Ground-state bootstrap of a double well coupled to two harmonic modes

On the whole of ℝ³, with ħ = 1, H = ½(p_x² + p_y² + p_z²) + V and
  V = (x² − 1)² + (y − x)² + 2(z − y)².
Bound the ground energy E₀ on both sides.

Bounds, including derived ones, are rounded outwards (lower ones down, upper ones up). Widths, growth factors and percentages come from the printed numbers, and keep two significant digits.

Expanded, V = x⁴ − x² − 2xy + 3y² − 4yz + 2z² + 1. The ground state is invariant under (x, y, z) → (−x, −y, −z). The partial derivatives of V are
  V_x = 4x³ − 2x − 2y
  V_y = −2x + 6y − 4z
  V_z = −4y + 4z
Stationarity, ⟨[H, O]⟩ = 0, gives
  O = xp_x: ⟨p_x²⟩ = 4⟨x⁴⟩ − 2⟨x²⟩ − 2⟨xy⟩
  O = yp_y: ⟨p_y²⟩ = −2⟨xy⟩ + 6⟨y²⟩ − 4⟨yz⟩
  O = zp_z: ⟨p_z²⟩ = −4⟨yz⟩ + 4⟨z²⟩
  O = xp_y − yp_x: −4⟨x³y⟩ − 2⟨x²⟩ + 8⟨xy⟩ − 4⟨xz⟩ + 2⟨y²⟩ = 0
  O = xp_z − zp_x: −4⟨x³z⟩ − 4⟨xy⟩ + 6⟨xz⟩ + 2⟨yz⟩ = 0
So E₀ = ⟨ε⟩, with ε = 3x⁴ − 2x² − 4xy + 6y² − 8yz + 4z² + 1.

Every state has ⟨O†O⟩ ≥ 0, and the ground state also has ⟨O†[H, O]⟩ ≥ 0, as O cannot lower its energy. For O = ∂_x + W, with a polynomial W, these are ⟨P⟩ ≥ 0 and ⟨N⟩ ≥ 0, where
  P = xV_x + W² − W_x, N = ½V_xx − 2WV_x + 0.5|∇W|², and likewise in the other variables.

From below:
  O = ∂_x + 1.2x − 0.7y − 0.3z: P₁ = 4x⁴ − 0.56x² − 3.68xy − 0.72xz + 0.49y² + 0.42yz + 0.09z² − 1.2
  O = ∂_y − 0.7x + 1.9y − 1.1z: P₂ = 0.49x² − 4.66xy + 1.54xz + 9.61y² − 8.18yz + 1.21z² − 1.9
  O = ∂_z − 0.3x − 1.1y + 1.5z: P₃ = 0.09x² + 0.66xy − 0.9xz + 1.21y² − 7.3yz + 6.25z² − 1.5
  ε − 0.5P₁ − 0.5P₂ − 0.5P₃ = x⁴ − 2.01x² − 0.16xy + 0.04xz + 0.345y² − 0.47yz + 0.225z² + 3.3
This equals 2.22 + Σ vᵀGv, where the positive pivots of G's Gaussian elimination show that it is a sum of squares:
  v = (x², 1), G = [1, −1.025; −1.025, 1.08], pivots ≈ 1.0, 0.029
  v = (z, y, x), G = [0.225, −0.235, 0.02; −0.235, 0.345, −0.08; 0.02, −0.08, 0.04], pivots ≈ 0.23, 0.10, 0.0031
Hence E₀ ≥ 2.22.

Give weight 1 to x and weight 2 to y, z and each momentum. Both conditions, for all O up to a total weight, and stationarity, for products of two such O, form a semidefinite program in the moments. Its least and greatest ⟨H⟩ bound E₀, and its duals are checked exactly. The width between the bounds is relative to the zero-point energy, E₀ − min V ≈ 3.08.

constraints | free moments | lower | upper | width | seconds
⟨V⟩ with position moments only | 7 | 0 | none | — | 0.02
weight 2, without ⟨O†[H, O]⟩ ≥ 0 | 6 | 2.38 | none | — | 0.02
weight 2 (8 operators) | 6 | 2.38 | 3.24 | 0.28 | 0.04
weight 3 (14 operators) | 15 | 3.027 | 3.24 | 0.069 | 0.07
weight 4 (35 operators) | 31 | 3.07672 | 3.0789 | 7.1×10⁻⁴ | 0.4
weight 5 (56 operators) | 69 | 3.0770662 | 3.0770803 | 4.6×10⁻⁶ | 2
weight 6 (112 operators) | 107 | 3.07707087 | 3.07707088 | 3.2×10⁻⁹ | 15

Trial states give E₀ ≤ 3.55 (Hartree product) and E₀ ≤ 3.07707098 (24 oscillator states a variable). The bootstrap's upper bound passes the first at weight 2.

With constraints left out at weight 4, each bound's distance from the opposite end of the best interval, [3.07707087, 3.07707088], grows by the factor in brackets:

restriction | lower | upper
momenta appear in no product | 2.995 (×230) | 3.24 (×89)
no product of two momenta | 3.0734 (×10) | 3.151 (×40)
no O above weight 2 mixes variables | 3.0680 (×26) | 3.176 (×54)
⟨O†O⟩ only to weight 3 | 3.0741 (×8.5) | 3.147 (×38)
no O of weight 4 acts on y | 3.0742 (×8.2) | 3.148 (×39)

The same constraints bound other means. The further columns are uncertified.

mean of | certified at weight 4 | a loose optimum at weight 2, without ⟨O†[H, O]⟩ ≥ 0 | Hartree product state
x² | [0.5466, 0.5488] | 1.028 | 0.54
y² | [0.5810, 0.5845] | 1.00 | 0.45
z² | [0.6483, 0.6520] | 1.06 | 0.50
xy | [0.3357, 0.3387] | 0.78 | 0.25
yz | [0.4424, 0.4460] | 0.86 | 0.25
xz | [0.3078, 0.3110] | 0.74 | 0.25
x⁴ | [0.6575, 0.6611] | 1.057 | 0.63
p_x² | [0.8653, 0.8697] | 0.62 | 0.95

The loose optimum has ⟨x⁴⟩/⟨x²⟩² = 1.00, as if |x| took a single value, while the true ratio is in [2.183, 2.213]. O = x + 0.93y + 0.96z − 0.13x³ has zero mean, ⟨O[H, O]⟩ ≤ 1.2301 and ⟨O²⟩ ≥ 3.3212, so E₁ − E₀ ≤ 0.371 (diagonalization gives 0.360). A Gaussian with variances 0.34, 0.2 and 0.25 gives E₀ ≤ 3.600, above the best upper bound by 17% of the zero-point energy.